A Delsarte–Yudin test of the axes through a cyclic code of length 8 and dimension 3 over GF(5) as a ground state of exp(−2r)/r on ℝP³¹

N = 125 undirected axes in ℝ³² act as classical particles. Two at an angle θ have the distance r = sin θ. The energy E sums exp(−2r)/r over all 7750 pairs, and E₀ is its minimum. The candidate is the axes through the sequences of length 8 over GF(5) that obey the linear recurrence with characteristic polynomial z³ + 3z² + 2z + 1, with each symbol replaced by a vertex of a regular simplex in ℝ⁴ centred at 0 and the whole vector normalized.

Bounds are rounded outwards (lower ones down, upper ones up). Unlike other decimals, differences from a bound (also as percentages) use its printed value.

Words that differ in w places have the inner product 1 − (5/32)w. The code is linear, and listing it gives each word's partners as 8 at w = 4, 64 at w = 6, 32 at w = 7, 20 at w = 8. For axes these inner products are squared.

Write exp(−2r)/r as f(t), with t = cos²θ. The zonal polynomials of ℝP³¹ are P₁ = (32t − 1)/31, P₂ = (408t² − 68t + 1)/341, P₃ = (3648t³ − 1368t² + 108t − 1)/2387, … Decimals are calculated from unrounded values, and then rounded.
t | partners n | f | P₁ | P₂ | P₃
1/256 | 64 | 0.136132 | −7/248 | 6067/2793472 | −0.00025085
9/1024 | 32 | 0.137137 | −23/992 | 0.0012723 | −6.4507×10⁻⁵
1/16 | 20 | 0.148938 | 1/31 | −53/10912 | 83/152768
9/64 | 8 | 0.168929 | 7/62 | −23/15872 | −1013/888832
So E/N = ½ Σ n f = 8.7155. The candidate's structure factors S_k = 1 + Σ n P_k are S₁ = 0, S₂ = 1.0710, S₃ = 0.98363, so it's a 1-design. Any configuration's S_k are sums of squares, and for h = Σ c_k P_k,
2E/N = 125c₀ − h(1) + Σ n (f − h) + Σ_(k≥1) c_k S_k.
A bound needs h ≤ f and c₁, c₂, … ≥ 0.

Interpolating f at its own 1/256, 1/256, 9/1024, 9/1024, 1/16, 1/16, 9/64, 9/64 gives Newton coefficients 0.136132, 0.204731, 0.223564, 0.222472, 0.226906, 0.229702, 0.252569, 0.278559, and h = 0.142388 + 0.241189 P₁ + 0.284256 P₂ + 0.297269 P₃ + 0.283953 P₄ + 0.226408 P₅ + 0.124628 P₆ + 0.0332179 P₇. It proves E₀/N ≥ 8.0825, and misses the candidate by (c₂S₂ + c₃S₃ + c₄S₄ + c₅S₅ + c₆S₆ + c₇S₇)/2 ≈ 0.633.

With S₁ = 0 the 124 partners have the mean t = 3/128, so Jensen's inequality suggests a tangent nearby. At t = 1/43, f = 0.140178 and f′ = 0.213595, so the tangent is h = 0.141886 + 0.20692 P₁. The slack f − h = (t − 1/43)² f⁽²⁾(ξ)/2 is nonnegative, like every derivative of f. Hence E₀/N ≥ (125c₀ − h(1))/2 ≈ (125 × 0.141886 − 0.34881)/2, and
8.6934 ≤ E₀/N ≤ 8.7155.

These bounds differ by 0.0221, which is 20% of the 0.113 saved over random positions. Of the slack, 12.6% comes from t = 1/256, 3.5% from t = 9/1024, 17.1% from t = 1/16 and 66.8% from t = 9/64. The candidate is not a ground state: numerical descent reaches a verified E/N ≤ 8.6949, which is below the candidate's E/N by 0.0206, or 93% of the gap. So 8.6934 ≤ E₀/N ≤ 8.6949.